A moment bootstrap for the extended Hubbard model on the chain at n = 5/6

Spin-½ electrons move on an infinite one-dimensional lattice. The bonds are j–(j+1). Each site has two bonds.

  H = Σ_bonds [−t T_ij + V n_i n_j] + Σ_sites U d_i,

with T_ij = Σ_σ (c†_iσ c_jσ + h.c.), n_i = n_i↑ + n_i↓ and d_i = n_i↑ n_i↓. Here t = 1, V = −0.5 and U = 10. There are n = 5/6 electrons per site, and e is the ground-state energy per site. Which families of operators raise the lower bound on e most?

Bounds on e are rounded outwards (lower ones down, upper ones up), and a tiny safety margin can shift even round values. Gaps and percentages come from the rounded bounds.

For any operators O_a, the matrix ⟨O_a† O_b⟩ is positive semidefinite. The expectation values (moments) of a ground state averaged over the symmetries of H obey this. So the least energy of all symmetric moments that do, and that have the given density, is a lower bound, which a sum of squares certifies. The equation of motion
  [c_1↑, H] = −[c_0↑ + c_2↑] + 10 n_1↓ c_1↑ − 0.5 [n_0 + n_2] c_1↑
suggests which O to try.

Positive density matrices on single bonds, kept throughout, give e ≥ −1.1003. At that optimum the amplitudes g = ⟨c†_i↑ c_j↑⟩ around a site have Σg² = 2 × 0.279² ≈ 0.156, within Pauli's limit ⟨n↑⟩(1 − ⟨n↑⟩) = 0.417 × 0.583 ≈ 0.243. Operators are taken from windows: those of radius 0 to 8, counted in bonds, around the sites 0 1 hold 2, 4, 6, 8, …, 16 and 18 sites. Taking as O every c_i and c†_i in the largest window gains nothing at this precision. That optimum has Σg² = 2 × 0.279² ≈ 0.156. The site is empty, spin up, spin down or doubly occupied with probabilities 0.199, 0.3845, 0.3845 and 0.032, for which Cauchy–Schwarz allows 0.3845(√0.199 + √0.032)² ≈ 0.150, so no state has these moments. Adding b_iσ = (2n_i,−σ − 1)c_iσ gives −0.9622. With windows of radius 0, 1, 2, 3, 5 and 8 this bound is −1.1003, −0.9705, −0.9648, −0.9630, −0.9625 and −0.9622.

Upper bounds come from trial states. Uncorrelated sites, filled at random so as to minimize just the on-site terms, have energy −25/72. A Hartree–Fock state in a quadrupled cell (local spins up to 0.44, a net spin of 0.08 per site, densities that differ by up to 0.16 on equivalent sites) gives e ≤ −0.6694. Matrix-product states of bond dimension 16, 40 and 100 give e ≤ −0.8522, −0.8556 and −0.8562. A gap is the distance from a lower bound to −0.8562, relative to the energy −25/72 + 0.8562 ≈ 0.5090 gained over the uncorrelated sites.

Each round now tries every remaining family and keeps the best. One-site operators fill the window of radius 7, and the others that of radius 6, which has 13 bonds. Here a pair i, j is a bond; a triple i, j, k is any three connected sites; l is two bonds from i; ñ_i = n_i − 1; S is the spin. Adjoints and all spin components are included. The 4-site ρ is the density matrix of the sites 0 1 2 3. A ground state also has ⟨[H, O]⟩ = 0, which is tried for number-conserving O of low degree whose equation needs no new moments. Trials above a size limit were skipped. Each entry is the rise of the rounded lower bound, in percent of the distance 0.1060 from −0.9622 to the upper bound, and 0 stands for anything under 0.05.
family | new moments at first | round 1 | round 2 | round 3 | round 4 | round 5 | round 6
{n_i, n_i², S_i, c†_i c_j} | 142 | 5.8 | 0 | 0 | 3.3 | kept | kept
{c_i c_i, c_i c_j} | 51 | 0 | 0 | 0 | 0 | 0 | 0
ñ_i c_j | 93 | 14.3 | 0.6 | 1.2 | 0.9 | 0.9 | 0
S_i c_j | 126 | 34.1 | 5.6 | kept | kept | kept | kept
c†_i c_j c_j | 93 | 2.0 | 0.8 | 0.3 | 0.3 | 0.4 | 0
S_i S_j | 35 | 3.2 | 0 | 0 | 0 | 6.4 | kept
ñ_i ñ_j | 13 | 0 | 0 | 0 | 0.1 | 0.1 | 0.2
{c†_i b_j, b†_i b_j} | 275 | 3.2 | 4.2 | 2.6 | kept | kept | kept
ñ_i b_j | 93 | 12.5 | 0.5 | 0.3 | 0.4 | 0.4 | 0
c†_i c_j c_k | 447 | 13.0 | 0.6 | 1.9 | 1.7 | not tried | not tried
ñ_i ñ_j c_k | 181 | 0 | 0.1 | 0.2 | 0.2 | 0.2 | 0
S_i S_l | 34 | 0 | 0 | 0 | 0.1 | 0.9 | 1.5
4-site ρ | 456 | 65.9 | kept | kept | kept | kept | kept
⟨[H, O]⟩ = 0 | 0 | no equations | 0.5 | 0.6 | 0.3 | 0.2 | 0.2
Once {n_i, n_i², S_i, c†_i c_j} is in, the gain from S_i S_j grows from 0% to 6.4%. Once {c†_i b_j, b†_i b_j} is in, the gain from {n_i, n_i², S_i, c†_i c_j} grows from 0% to 3.3%. Most of what S_i c_j offered in round 1 is also supplied by 4-site ρ. Most of what ñ_i c_j offered in round 1 is also supplied by 4-site ρ.

In the ladder each row adds to those above it. The last columns are some uncertified means at one optimum. Sums and limits use their unrounded values.
added | moments | largest matrix | seconds for this solve alone | lower bound | gap | d_i | T_ij | n_i n_j | S_i·S_j | Σg² | its Cauchy–Schwarz limit
bonds only | 10 | 4 | <0.1 | −1.1003 | 48% | 0.032 | 1.118 | 0.603 | −0.452 | 0.156 | 0.150
c_i | 26 | 18 | <0.1 | −1.1003 | 48% | 0.032 | 1.118 | 0.603 | −0.452 | 0.156 | 0.150
b_i | 58 | 36 | <0.1 | −0.9622 | 21% | 0.023 | 0.863 | 0.649 | −0.459 | 0.093 | 0.135
4-site ρ | 514 | 36 | 1 | −0.8923 | 7.1% | 0.019 | 0.762 | 0.645 | −0.316 | 0.073 | 0.129
S_i c_j | 622 | 62 | 2 | −0.8864 | 5.9% | 0.019 | 0.749 | 0.645 | −0.305 | 0.070 | 0.128
{c†_i b_j, b†_i b_j} | 862 | 79 | 2 | −0.8836 | 5.4% | 0.019 | 0.747 | 0.646 | −0.311 | 0.070 | 0.128
{n_i, n_i², S_i, c†_i c_j} | 1202 | 137 | 5 | −0.8801 | 4.7% | 0.019 | 0.743 | 0.648 | −0.315 | 0.069 | 0.128
S_i S_j | 1334 | 150 | 6 | −0.8733 | 3.4% | 0.019 | 0.735 | 0.649 | −0.297 | 0.068 | 0.128
S_i S_l | 1494 | 162 | 7 | −0.8717 | 3.0% | 0.019 | 0.733 | 0.649 | −0.296 | 0.067 | 0.128
A spin with two neighbours has Σ_j S_i·S_j ≥ −1. In the row 'b_i', a site holds a spin with probability 0.788, which allows −0.788, yet the sum is −0.919. The later rows respect this to 0.01.

From the bound −0.8717 after round 6, leaving out 4-site ρ costs 0.0134; {c†_i b_j, b†_i b_j} costs 0.0128; {n_i, n_i², S_i, c†_i c_j} costs 0.0117; S_i S_j costs 0.0074; S_i S_l costs 0.0016; S_i c_j costs next to nothing; c_i costs next to nothing; b_i costs next to nothing.

The gap 0.0155 of the best bound splits among the terms of H by the difference of their uncertified means:
term | coefficient per site | mean in the bound | in the best trial state | part of the gap
d_i | 10 | 0.01856 | 0.01772 | −0.0084
T_ij | −1 | 0.73288 | 0.70713 | 0.0258
n_i n_j | −0.5 | 0.64881 | 0.65261 | −0.0019

Result: −0.8717 ≤ e ≤ −0.8562, a gap of 3.0%. The best mean-field energy found, −0.6694, is too high by 0.1868 to 0.2023.